The C9–C10 π bond order in 5-hydroxyindole from energy bounds alone

5-Hydroxyindole, C₈H₇NO, has the SMILES Oc1ccc2[nH]ccc2c1, whose order numbers its heavy atoms. It is held planar, with these (y, z) in Å: O1 (0.64, −3.27), C2 (0.25, −1.95), C3 (−1.15, −1.72), C4 (−1.65, −0.42), C5 (−0.73, 0.63), N6 (−0.94, 2.00), C7 (0.29, 2.64), C8 (1.29, 1.71), C9 (0.67, 0.42), C10 (1.16, −0.91), H on O1 (1.61, −3.31). The other hydrogens lie on the outer bisectors, with C–H = 1.09 Å and N–H = 1.01 Å. Ĥ is the Coulomb Hamiltonian of 10 of its 12 valence π electrons (60 electrons in all are frozen) in 8 orbitals: π₂² π₃² π₄² π₅² π₆² of Hartree–Fock (RHF) in 6-31G, and the lowest 3 of the 4 virtual π combinations closest to the STO-3G space. Its rounded integrals define a finite-basis problem, not the continuum one. Energies are in mEh, with totals counted from E(RHF) = −436.152 Eh. The Fock levels are π₂ −564 (49% on O1), π₃ −443 (20% on O1), π₄ −388 (26% on C8), π₅ −288 (24% on C10), π₆ −285 (24% on C3), π₇ 200 (22% on C4), π₈ 259 (33% on C2) and π₉ 333 (33% on C8). Percentages are uncertified weights of orbitals on atoms and, below, of vectors in excitations i → a of the RHF determinant (only the largest are listed).

ψ is the lowest of 1176 ¹A′ states (in Cs), and A is the C9–C10 π bond order, ½(u†v + v†u) summed over spin, for their atomic p_x orbitals u and v. Operators are projected on these states. Atomic orbitals are the valence STO-3G functions, projected on all valence π orbitals, inactive ones included, and Löwdin-orthogonalized. Enclose ⟨A⟩ in ψ from the concavity of the lowest energy of Ĥ + λA, using a sharp floor under the second level and these trial states, found anew at each λ in fixed orbitals: Ritz vectors in the Hartree–Fock determinant's Krylov spaces. Bounds are rounded outwards. Widths are taken from the printed bounds; other table entries, intermediate steps and diagnostics use unrounded values.

As exceptions, the worked example's bounds on ⟨A⟩, its δ, each λ* and ratios quoted in the text come from the printed numbers. The Ritz bound U is rounded up, and Temple's L down.

Shell by shell, RHF gives 0.1355 (frozen electrons) − 2×0.0124 (π₂) + 2×0.0997 (π₃) + 2×0.1401 (π₄) − 2×0.0579 (π₅) + 2×0.0409 (π₆) ≈ 0.556. A's spectrum lies between A₋ = −0.5 and A₊ = 1. With ψ as a trial state, the lowest ¹A′ level of Ĥ + λ(A − 0.56) obeys E₀(λ) ≤ E₀(0) + λ(⟨A⟩ − 0.56). So ⟨A⟩ is enclosed by a Ritz bound U ≥ E₀(0) and Temple's L = E − σ²/(β − E) ≤ E₀(±λ), where E and σ are a trial state's mean energy and spread. β is the second level (at λ = 0, 36% π₅ → π₇) rounded down, and is proved by an untimed Cholesky factorization after lifting the lowest state. λ is in mEh.

Krylov 4 (4 functions) has U = −59.39. At λ = 50, L = −60.857 − 23.098²/(206 + 60.857) ≈ −62.86, so ⟨A⟩ ≥ 0.56 + (−62.86 + 59.39)/50 ≈ 0.49. At λ = −50, L = −59.561 − 22.866²/(211 + 59.561) ≈ −61.50, so ⟨A⟩ ≤ 0.56 + (−59.39 + 61.50)/50 ≈ 0.61.
λ | E | σ | β | L | ⟨A⟩
−200 | −69.29 | 37.9 | 209 | −74.46 | ≤ 0.64
−100 | −61.29 | 27.2 | 211 | −64.01 | ≤ 0.61
−50 | −59.56 | 22.9 | 211 | −61.50 | ≤ 0.61
−20 | −59.27 | 21.5 | 210 | −60.98 | ≤ 0.64
−10 | −59.30 | 21.2 | 209 | −60.99 | ≤ 0.72
0 | −59.40 | 21.2 | 209 | −61.07 | –
10 | −59.55 | 21.3 | 208 | −61.25 | ≥ 0.37
20 | −59.78 | 21.5 | 208 | −61.51 | ≥ 0.45
50 | −60.86 | 23.1 | 206 | −62.86 | ≥ 0.49
100 | −64.06 | 28.3 | 202 | −67.07 | ≥ 0.48
200 | −76.37 | 43.2 | 188 | −83.43 | ≥ 0.43

Summed over excited states, the uncertified curvature −E₀″(0) is χ = 2×0.248²/269 (36% π₅ → π₇) + 2×0.0807²/394 (22% π₅ → π₉) + 2×0.0737²/399 (29% π₃ → π₇) + 2×0.158²/455 (54% π₃ → π₈) + … ≈ 0.000749. If the uncertainty δ = U − L(0) = 1.68 and χ stayed constant, ±λ would give a width of 2δ/λ + χλ, which is least, 0.10, at λ* = √(3.36/0.000749) ≈ 67. Of the actual 0.12, rounding aside, about 53% comes from the errors of L, 34% from curvature and the rest from the error of U. Upper bounds E cannot replace L: doing so at λ = ±1 would claim [0.54700, 0.54764], and miss the true 0.54782.

For each trial space, trying round λ in a range set by λ*, the excitation gap and A's spread, and with the width in units of 0.00855, the distance from RHF's 0.55637 to the uncertified true 0.54782:
trial | dimension | ms each | δ | λ* | best λ tried | lower | upper | width
RHF | 1 | <0.1 | 230 | 780 | 200, −500 | A₋ | A₊ | 180
Krylov 2 | 2 | 2 | 28 | 270 | ±200 | 0.28 | 0.78 | 58
Krylov 4 | 4 | 3 | 1.7 | 67 | ±50 | 0.49 | 0.61 | 14
Krylov 6 | 6 | 4 | 0.16 | 21 | ±20 | 0.532 | 0.564 | 3.7
Krylov 8 | 8 | 5 | 0.020 | 7.3 | ±10 | 0.542 | 0.554 | 1.4
Krylov 12 | 12 | 7 | 0.00023 | 0.78 | ±1 | 0.5472 | 0.5485 | 0.15

From Krylov 4 to Krylov 12, δ shrinks 7400-fold and the width 92-fold. The RHF value, 0.55637, is first excluded by Krylov 8, and Krylov 12 proves that correlation in this space lowers ⟨A⟩ by 0.0078 to 0.0092. Of the uncertified shift, −0.0086, changes of occupation (chiefly π₅ −0.051, π₆ −0.058, π₇ +0.068, π₈ +0.050 and π₉ +0.042) supply −0.0125. The other 0.0039 is off-diagonal, A_pq times the density matrix, with its largest terms from π₅–π₇ (2×0.106×0.0175 ≈ 0.0037), π₆–π₇ (2×0.0669×(−0.0122) ≈ −0.0016) and π₃–π₄ (2×0.121×0.00670 ≈ 0.0016).